Choosing operators to bound an ionization energy: 4 electrons in 5 orbitals of [CH₂=CHCH₂···H···CH₂CH=CH₂]⁺ with H1 1.10 Å from C2 and 2.38 Å from C10

The reacting complex [CH₂=CHCH₂···H···CH₂CH=CH₂]⁺, with H1 1.10 Å from C2 and 2.38 Å from C10, in a straight line. Bond lengths in Å: C2–H6 1.09; C10–C11 1.49. We keep 4 electrons in 5 localized RHF/6-31G* orbitals, and freeze the other 42. Filled in the mean field: 1 = σ(H1–C2), 2 = σ(C2–H6). Empty: 3 = π*(C10–C11), 4 = σ*(H1–C2), 5 = σ*(C2–H6).

Let a_p and b_p remove an up and a down electron from orbital p, and E_pq = a_p†a_q + b_p†b_q. Then H = Σ h_pq E_pq + ½ Σ (pq|rs) (E_pq E_rs − δ_qr E_ps) is defined by these rounded integrals, with h_pq = h_qp and (pq|rs) = (qp|rs) = (rs|pq). Any others are set to zero. That can drop small repulsion integrals. With that and the rounding, this H is only a model of the active space. Energies are in millihartree.
h11 = −2234, h22 = −2250, h33 = −844, h44 = −1419, h55 = −1371, h12 = −139, h13 = −112, h14 = 158, h15 = −56, h23 = 18, h24 = 60, h25 = −161, h34 = 72, h35 = −5, h45 = 38
(11|11) = 665, (11|22) = 395, (11|33) = 219, (11|44) = 623, (11|55) = 401, (22|22) = 693, (22|33) = 148, (22|44) = 428, (22|55) = 637, (33|33) = 543, (33|44) = 214, (33|55) = 147, (44|44) = 635, (44|55) = 435, (55|55) = 638
(12|12) = 16, (13|13) = 11, (14|14) = 154, (15|15) = 18, (24|24) = 22, (25|25) = 156, (34|34) = 4, (45|45) = 23
(11|12) = 19, (11|13) = 56, (11|14) = 15, (11|15) = 9, (11|23) = −2, (11|24) = −30, (11|25) = 89, (11|34) = 11, (11|45) = −9, (22|12) = 20, (22|13) = 29, (22|14) = −94, (22|15) = 27, (22|23) = −12, (22|24) = −9, (22|25) = −3, (22|34) = −8, (22|45) = −8, (33|13) = −33, (33|14) = 37, (33|23) = 9, (33|24) = −7, (33|25) = 11, (33|34) = 17, (33|45) = −3, (44|12) = 13, (44|13) = 50, (44|14) = −2, (44|15) = 6, (44|23) = −4, (44|24) = −21, (44|25) = 104, (44|34) = 8, (44|35) = −2, (55|12) = 14, (55|13) = 29, (55|14) = −99, (55|15) = 20, (55|23) = −11, (55|24) = −4, (55|25) = −13, (55|34) = −8, (55|45) = −2
(12|13) = 2, (12|14) = −8, (12|15) = 15, (12|24) = −16, (12|25) = 8, (12|45) = −14, (13|24) = −2, (13|25) = 9, (14|15) = −5, (14|23) = 3, (14|24) = −4, (14|25) = −40, (14|34) = 17, (14|45) = −4, (15|24) = −14, (15|25) = −3, (15|35) = 2, (15|45) = −17, (23|24) = −2, (24|25) = −5, (24|34) = −2, (24|45) = 19, (25|34) = −3, (25|35) = −4, (25|45) = 5, (35|45) = −2

Let E₁ be the lowest energy of this finite-basis H for 4 electrons with total spin 0 (sector 1), and E₂ that for 3 electrons with total spin 1/2 (sector 2), in the same orbitals. To bound E₂ − E₁ we need both energies from both sides. ⟨H⟩ is linear in the moments γ_pq = ⟨E_pq⟩ and Γ(pq|rs) = ⟨E_pq E_rs⟩ − δ_qr γ_ps, the spin-free one- and two-electron reduced density matrices (RDMs). As H is real, we can take the state to be real, with γ_pq = γ_qp and Γ(pq|rs) = Γ(rs|pq) = Γ(qp|sr). Minimizing ⟨H⟩ over all values of the moments that meet a chosen set of necessary conditions is a semidefinite program, and gives a lower bound (the variational 2-RDM method, or bootstrap).

Our operators are the excitations E_pq, the triplet excitations M_pq = √6 b_p†a_q, the singlet pairs S_pq = b_q a_p + b_p a_q, the triplet pairs T_pq = √6 a_q a_p, the hole pairs S† and T†, and c_p = √2 a_p and c†. The square roots only clear fractions. Averaging a state over all directions of its spin leaves γ and Γ unchanged, so we always do so, for trial states too. Then γ and Γ determine the averages of our operators' products. Normal ordering gives
⟨E_pq†E_rs⟩ = δ_pr γ_qs + Γ(qp|rs)
⟨M_pq†M_rs⟩ = 3δ_pr γ_qs − Γ(qp|rs) − 2Γ(qs|rp)
⟨S_pq†S_rs⟩ = Γ(pr|qs) + Γ(ps|qr)
For holes, add 2δ_pq w_rs + 2δ_rs w_pq − δ_ps w_rq − δ_rq w_ps to each Γ(pq|rs), where w = δ − γ.

The N-representability conditions that we impose are:
- Sum rules, two for the number of electrons and one for the total spin: in sector 1, Σ γ_pp = 4, Σ_r Γ(pq|rr) = 3γ_pq and Σ_r Γ(pr|rq) = 0, and in sector 2, Σ γ_pp = 3, Σ_r Γ(pq|rr) = 2γ_pq and Σ Γ(pq|qp) = 0.
- Box bounds: 0 ≤ γ_pp ≤ 2, 0 ≤ Γ(pp|qq) ≤ 4, and any other γ is within ±1 and Γ within ±2.
- ⟨A†A⟩ ≥ 0 for each single operator A above.
- The square O†O has ⟨O†O⟩ ≥ 0 for every real combination O of the operators in a chosen basis, so that their moment matrix ⟨A†B⟩ is positive semidefinite. It has a block for each type of operator, and the constant 1 counts as type E. Complete blocks give the P (S, T), Q (S†, T†) and G (E, M) conditions.

This H is small enough to diagonalize, so we do that first. To make a trial state for each sector, we take the main kets of its exact lowest state, and optimize and round their amplitudes. Each trial state, which we don't normalize, gives an upper bound. In its kets, pq creates the singlet pair a_p†b_q† + a_q†b_p†, pp creates a_p†b_p†, and a lone p creates a_p†.
ψ₁ = 500|11 22⟩ − 45|11 55⟩ − 44|22 44⟩ + 10|14 25⟩ + 6|15 24⟩ − 5|11 44⟩ + 4|44 55⟩ − 3|12 44⟩ − 3|12 55⟩ − 3|13 25⟩ − 3|22 33⟩ − 3|22 55⟩ + 2|22 34⟩
Its energy is U₁ ≈ −6092.575, and its correlation energy, counted from its first ket, is 31. The orbitals hold 1.98, 1.98, 0.00, 0.02 and 0.02 electrons.

ψ₂ = 100|11 2⟩ − 93|22 1⟩ − 8|14 2⟩ − 8|44 2⟩ + 7|55 1⟩ − 6|25 1⟩ − 5|22 3⟩ + 4|13 2⟩ − 2|11 5⟩ + 2|15 2⟩ − 2|22 4⟩ − |11 3⟩ + |11 4⟩ + |14 5⟩ + |24 1⟩ − |25 4⟩ − |45 1⟩ + |45 2⟩
Its energy is U₂ ≈ −5403.882, and its correlation energy, counted from the determinant of its most occupied natural orbitals, is 20. The orbitals hold 1.52, 1.45, 0.00, 0.02 and 0.01 electrons. We also solve each sector with complete blocks beforehand, and use those bounds and the exact energies to decide when to stop.

Each sector's gap is its U minus its lower bound, a gain is a rise of that bound, and the window on E₂ − E₁ is the sum of the two gaps. We use one basis for both sectors. We start from 79 operators, and add 3 by a quick search in sector 1 that, after each solve, takes the candidate with the highest estimated gain per operator. That gives this basis:
Complete blocks: c, c†
Block E: all but E31, E32, E34, E35 and E53
Block M: all but M13, M23, M31, M32, M34, M35, M43 and M53
Block S: all but S13, S23, S34 and S35
Block S†: all but S13†, S23†, S34† and S35†
Block T: all but T13, T23, T34 and T35
Block T†: all but T13†, T23†, T34† and T35†
The bounds are then −6142.5 and −5492.0.

At each step we look for single operators or groups of up to three that would rule out either sector's minimizer, and shortlist them by cheap estimates that use the trial states. We try each candidate by solving both sectors again, and keep the one that narrows the window most per operator. Those that we show or work through are picked afterwards: the winner, the best for each sector alone, and a sample that favours the better ones. We give each with the lowest eigenvalue that its block would have at each sector's minimizer. It can gain only where that is negative. Choices are made before rounding, and ties or very near ties are broken arbitrarily. Gains, losses and computed bounds follow from the rounded gaps, so a very small gain or loss shows as zero. Moments, matrix entries, weights and other diagnostics are each rounded from unrounded values, so they can disagree in the last digits, or show as zero when small. Numbers are computed in floating point unless they are called proved. Proved bounds are rounded outwards, and their differences come from the printed numbers. By the minimizer we mean the optimal moments, taken near their analytic centre if they aren't unique.

The dual solution is a certificate: it writes ⟨H⟩ as the bound plus nonnegative terms, such as weighted squares. A term's slack is its value in ψ, so the slacks add up to the gap and show where the bound, or ψ, falls short. In a tight certificate, an operator's square can therefore have a large weight only if the operator nearly annihilates ψ. A certificate's split into squares isn't unique, so squares that we quote in different places can come from different splits.

Step 1. The gaps are 49.9 and 88.1. We try 21 candidates, and show 6.
Sector 1. Terms with most slack, taking at most one from each block: 8.0(2 − Γ(25|35)) has 16; 4.0(2 − Γ(35|45)) has 8; 4.0(2 + Γ(15|35)) has 8.
Sector 1. The off-diagonal moments that lower the minimizer's energy most, relative to ψ₁, are γ13 = 0.14 (0.00 in ψ₁; coefficient −224 in ⟨H⟩, counting every term with this moment), Γ(25|35) = 2 (0.00 in ψ₁; coefficient −8 in ⟨H⟩) and Γ(14|43) = −0.41 (0.00 in ψ₁; coefficient 34 in ⟨H⟩).
Sector 2. Slack in each block or other part of the certificate, leaving out any that rounds to zero: box bounds 72, E 11, S† 1, T 1, c 3.
Sector 2. Terms with most slack: 8.0(2 − Γ(25|35)) has 16; 8.0(2 − Γ(25|53)) has 16.
Sector 2. Off the diagonal, the energy is lowered most by γ13 = 0.18 (0.07 in ψ₂; coefficient −224 in ⟨H⟩), Γ(25|35) = 2 (0.00 in ψ₂; coefficient −8 in ⟨H⟩), Γ(25|53) = 2 (0.00 in ψ₂; coefficient −8 in ⟨H⟩) and Γ(14|43) = −0.36 (0.00 in ψ₂; coefficient 34 in ⟨H⟩).
The minimizer in sector 1 has Γ(14|43) = −0.41 (0.00 in ψ₁; coefficient 34 in ⟨H⟩), γ44 = 0.02, Γ(14|41) = 0.00 and Γ(34|43) = 0.00. For O = E14 + E34,
⟨O†O⟩ = [γ44 + Γ(14|41)] + [γ44 + Γ(34|43)] + 2Γ(14|43) = 0.02 + 0.02 − 0.82 = −0.78, against 0.034 in ψ₁.
add | eigenvalue in sector 1 | in sector 2 | gain in sector 1 | in sector 2
E34 | −0.40 | −0.36 | 7.0 | 9.8
E35 | −3.8 | −5.2 | 45.3 | 71.0
M32 | −0.057 | −2.5 | 0.2 | 15.6
M35 | −9.3 | −11 | 44.4 | 70.7
S23† | −2.8 | −2.2 | 15.6 | 16.8
S23†, S34† | −3.8 | −3.5 | 27.1 | 26.7
We keep E35, which moves an electron from σ*(C2–H6) to π*(C10–C11). Since E35 takes an electron from the nearly empty σ*(C2–H6), it nearly annihilates ψ₂, and its square averages to only 0.011 there. The new certificate in sector 2 has E35 in the square of E35 − 0.17 E13 + 0.11 E43 − 0.11 E25 + …, with weight 38, and its cross terms with E35 supply all of the coefficient −8 of Γ(25|53) in ⟨H⟩.

Step 2. The gaps are 4.61 and 17.14. We try 20 candidates, and show 7.
The minimizer in sector 2 has Γ(14|43) = −0.36 (0.00 in ψ₂; coefficient 34 in ⟨H⟩) and γ13 = 0.18 (0.07 in ψ₂; coefficient −224 in ⟨H⟩). For A = S14†, B = S24† and C = S34†,
⟨A†A⟩ = 2 − γ11 − γ44 + Γ(11|44) + Γ(14|41) = 0.50
⟨A†B⟩ = −γ12 + Γ(12|44) + Γ(14|42) = −0.485, ⟨B†B⟩ = 2 − γ22 − γ44 + Γ(22|44) + Γ(24|42) = 0.54
⟨A†C⟩ = −γ13 + Γ(13|44) + Γ(14|43) = −0.54, ⟨B†C⟩ = −γ23 + Γ(23|44) + Γ(24|43) = −0.05, ⟨C†C⟩ = 2 − γ33 − γ44 + Γ(33|44) + Γ(34|43) = 1.96
So O = A + 0.8B + 0.3C has ⟨O†O⟩ = −0.10, against 0.18 in ψ₂.
add | eigenvalue 1 | eigenvalue 2 | gain 1 | gain 2
E34 | −0.018 | −0.36 | 0.71 | 9.88
E53 | −0.15 | −0.12 | 1.48 | 1.13
M13 | −0.030 | −0.77 | 0.35 | 11.24
M34 | −0.022 | −0.35 | 0.33 | 7.87
M53 | −0.45 | −0.34 | 0.99 | 1.21
S34† | −0.0083 | −0.076 | 0.12 | 1.52
T34 | −0.0072 | −0.37 | 0.16 | 8.93
We keep M13, which moves an electron from π*(C10–C11) to σ(H1–C2) and flips its spin. To see why M13 and M11 go together, note that M13|22 3⟩ = M11|22 1⟩. These kets have amplitudes −5 and −93 in ψ₂, so they cancel in M13 − 0.054 M11. Its square averages to 0.00015 in ψ₂, against 0.0039 for M13 alone. The new certificate in sector 2 has M13 in the square of M13 + 0.15 M33 − 0.11 M44 − 0.09 M11 + …, with weight 81, and its cross terms with M13 supply −42 of the coefficient −224 of γ13 in ⟨H⟩.

Step 3. The gaps are 4.26 and 5.90. We try 19 candidates, and show 9.
The minimizer in sector 1 has Γ(15|35) = −0.11 (0.00 in ψ₁; coefficient 4 in ⟨H⟩), γ33 = 0.01, γ55 = 0.02, Γ(15|51) = −0.02 and Γ(35|53) = 0.00. For O = E15 + E53,
⟨O†O⟩ = [γ55 + Γ(15|51)] + [γ33 + Γ(35|53)] + 2Γ(15|35) = 0.00 + 0.01 − 0.22 = −0.21, against 0.001 in ψ₁.
add | eigenvalue 1 | eigenvalue 2 | gain 1 | gain 2
E31 | −0.0059 | −0.0090 | 0.73 | 0.88
E53 | −0.15 | −0.092 | 1.48 | 0.69
M34 | −0.017 | −0.057 | 0.32 | 0.38
M35 | −0.036 | −0.022 | 0.33 | 0.15
M53 | −0.45 | −0.27 | 0.88 | 0.63
S35 | −0.020 | −0.048 | 0.38 | 0.37
S13† | −0.020 | −0.024 | 0.22 | 0.57
S13†, S23†, S34† | −0.036 | −0.026 | 0.53 | 0.63
T35 | −0.018 | −0.026 | 0.24 | 0.12
We keep E53, which moves an electron from π*(C10–C11) to σ*(C2–H6). Since E53 takes an electron from the nearly empty π*(C10–C11), it nearly annihilates ψ₁, and its square averages to only 0.0002 there. The new certificate in sector 1 has E53 in the square of E53 + 0.42 E54 − 0.21 E43 − 0.18 E45 + …, with weight 51.

Step 4. The gaps are 2.781 and 5.21. We try 18 candidates, and show 8.
The minimizer in sector 2 has Γ(24|43) = 0.072 (0.00 in ψ₂; coefficient −4 in ⟨H⟩), Γ(22|44) = 0.01, Γ(23|44) = 0.000, Γ(24|42) = 0.00, Γ(33|44) = 0.00 and Γ(34|43) = 0.00. For O = S24 − S34,
⟨O†O⟩ = [Γ(22|44) + Γ(24|42)] + [Γ(33|44) + Γ(34|43)] − 2[Γ(23|44) + Γ(24|43)] = 0.010 + 0.000 − 0.144 = −0.134, against 0.009 in ψ₂.
add | eigenvalue 1 | eigenvalue 2 | gain 1 | gain 2
E31 | −0.0072 | −0.0070 | 0.955 | 0.74
E34 | −0.016 | −0.077 | 0.239 | 0.81
M31 | −0.0034 | −0.0054 | 0.114 | 0.23
M32 | −0.0060 | −0.0070 | 0.049 | 0.22
M34 | −0.012 | −0.061 | 0.071 | 0.40
S34 | −0.013 | −0.079 | 0.109 | 0.39
S34† | −0.0086 | −0.0018 | 0.142 | 0.03
T13 | −0.0066 | −0.016 | 0.233 | 0.82
We keep E31, which moves an electron from σ(H1–C2) to π*(C10–C11).

Step 5. The gaps are 1.826 and 4.47. We try 17 candidates, and show 9.
Sector 2. Slack by part: E 2.18, M 0.42, S 0.49, S† 0.49, T 0.44, c 0.45.
Sector 2. Terms with most slack: the square of E22 − 0.98 E14 + 0.72 E55 − 1.09 + … with weight 87 has 0.8; the square of S22† + 0.22 S11† + 0.21 S12† − 0.12 S14† + … with weight 74 has 0.5.
The minimizer in sector 2 has Γ(11|34) = −0.011 (−0.004 in ψ₂; coefficient 22 in ⟨H⟩) and Γ(11|23) = −0.05 (0.01 in ψ₂; coefficient −4 in ⟨H⟩). For A = S13, B = S14 and C = S12,
⟨A†A⟩ = Γ(11|33) + Γ(13|31) = 0.0029
⟨A†B⟩ = Γ(11|34) + Γ(13|41) = −0.0102, ⟨B†B⟩ = Γ(11|44) + Γ(14|41) = 0.016
⟨A†C⟩ = Γ(11|23) + Γ(12|31) = −0.010, ⟨B†C⟩ = Γ(11|24) + Γ(12|41) = −0.07, ⟨C†C⟩ = Γ(11|22) + Γ(12|21) = 0.98
So O = A + 0.7B + 0.06C has ⟨O†O⟩ = −0.0071, against 0.0021 in ψ₂.
add | eigenvalue 1 | eigenvalue 2 | gain 1 | gain 2
E32 | −0.0036 | −0.0032 | 0.269 | 0.21
E34 | −0.035 | −0.078 | 0.177 | 0.65
M43 | −0.014 | −0.020 | 0.284 | 0.49
M53 | −0.0044 | −0.011 | 0.024 | 0.26
S13 | −0.0058 | −0.0068 | 0.338 | 0.67
S23 | −0.0036 | −0.0056 | 0.086 | 0.23
S13† | −0.00010 | −0.021 | 0.002 | 0.53
S23† | −0.000033 | −0.018 | 0.000 | 0.43
T13 | −0.0046 | −0.017 | 0.142 | 0.70
We keep S13, which takes a singlet pair from σ(H1–C2) and π*(C10–C11). The new certificate in sector 2 has S13 in the square of S13 + 0.37 S14 − 0.22 S33 + 0.03 S44 + …, with weight 198, and its cross terms with S13 supply 25 of the coefficient 34 of Γ(14|34) in ⟨H⟩.

Step 6. The gaps are 1.488 and 3.80. We try 19 candidates, and show 8.
The minimizer in sector 2 has Γ(24|43) = 0.055 (0.00 in ψ₂; coefficient −4 in ⟨H⟩), γ33 = 0.005, γ44 = 0.016, Γ(22|33) = 0.006, Γ(23|32) = 0.00, Γ(23|44) = 0.00 and Γ(44|44) = 0.008. For O = M23 + 0.9 M44,
⟨O†O⟩ = [3γ33 − 2Γ(22|33) − Γ(23|32)] + 0.81[3γ44 − 3Γ(44|44)] − 1.8[Γ(23|44) + 2Γ(24|43)] = 0.003 + 0.019 − 0.198 = −0.176, against 0.023 in ψ₂.
add | eigenvalue 1 | eigenvalue 2 | gain 1 | gain 2
E32 | −0.0017 | −0.0016 | 0.152 | 0.06
E34 | −0.0025 | −0.058 | 0.025 | 0.42
M23 | −0.0070 | −0.12 | 0.025 | 0.44
M32 | −0.00021 | −0.0022 | 0.002 | 0.09
S13† | −0.000095 | −0.010 | 0.003 | 0.36
S34† | −0.0036 | −0.0025 | 0.069 | 0.04
T13 | −0.0019 | −0.0027 | 0.033 | 0.11
T34 | −0.00062 | −0.051 | 0.006 | 0.23
We keep M23, which moves an electron from π*(C10–C11) to σ(C2–H6) and flips its spin.

With 6 operators added, the gaps are 1.463 and 3.36. We stop here, because little is left to gain in this way. Complete blocks would leave 1.109 and 2.800. This is what each of the earlier choices is now worth:
operators | loss in sector 1 if removed | in sector 2
E35 | 0.004 | 0.04
M13 | 0.200 | 4.97
E53 | 0.245 | 0.40
E31 | 0.902 | 0.52
S13 | 0.226 | 0.47

The sum-of-squares certificate for the conditions that we chose, rounded to rational numbers and verified in exact arithmetic, proves E₁ ≥ −6094.038. These are some of its main squares:
weight | operator | slack
438 | E25 + 0.16 E44 − 0.14 E14 − 0.29 + … | 0.07
373 | E14 − 0.31 E55 − 0.3 E22 + 0.72 + … | 0.08
93 | M14 + 0.27 M13 − 0.23 M25 − 0.19 M44 + … | 0.05
79 | M25 − 0.29 M44 − 0.21 M11 + 0.17 M55 + … | 0.06
The sum E22 + E55 counts the electrons in σ(C2–H6) and σ*(C2–H6) together, and that number fluctuates much less than its parts: its variance is 0.00068 in ψ₁, against 0.034 for E55 alone.

The sum-of-squares certificate for the conditions that we chose, rounded to rational numbers and verified in exact arithmetic, proves E₂ ≥ −5407.24. These are some of its main squares:
weight | operator | slack
216 | E14 − 0.53 E22 − 0.52 E55 + 1.2 + … | 0.51
179 | S14 + 0.73 S44 + 0.44 S13 − 0.16 S45 + … | 0.06
102 | E11 + 0.83 E44 + 0.54 E25 − 1.83 + … | 0.41
84 | M14 + 0.76 M44 − 0.21 M54 + 0.16 M45 + … | 0.13

With the trial states, we have proved −6094.04 ≤ E₁ ≤ −6092.57 and −5407.24 ≤ E₂ ≤ −5403.88, and so 685.33 ≤ E₂ − E₁ ≤ 690.16. In particular, sector 1 is the lower. This holds for this rounded H, and is not a bound for the real molecule. Our earlier diagonalization gave E₂ − E₁ ≈ 688.51.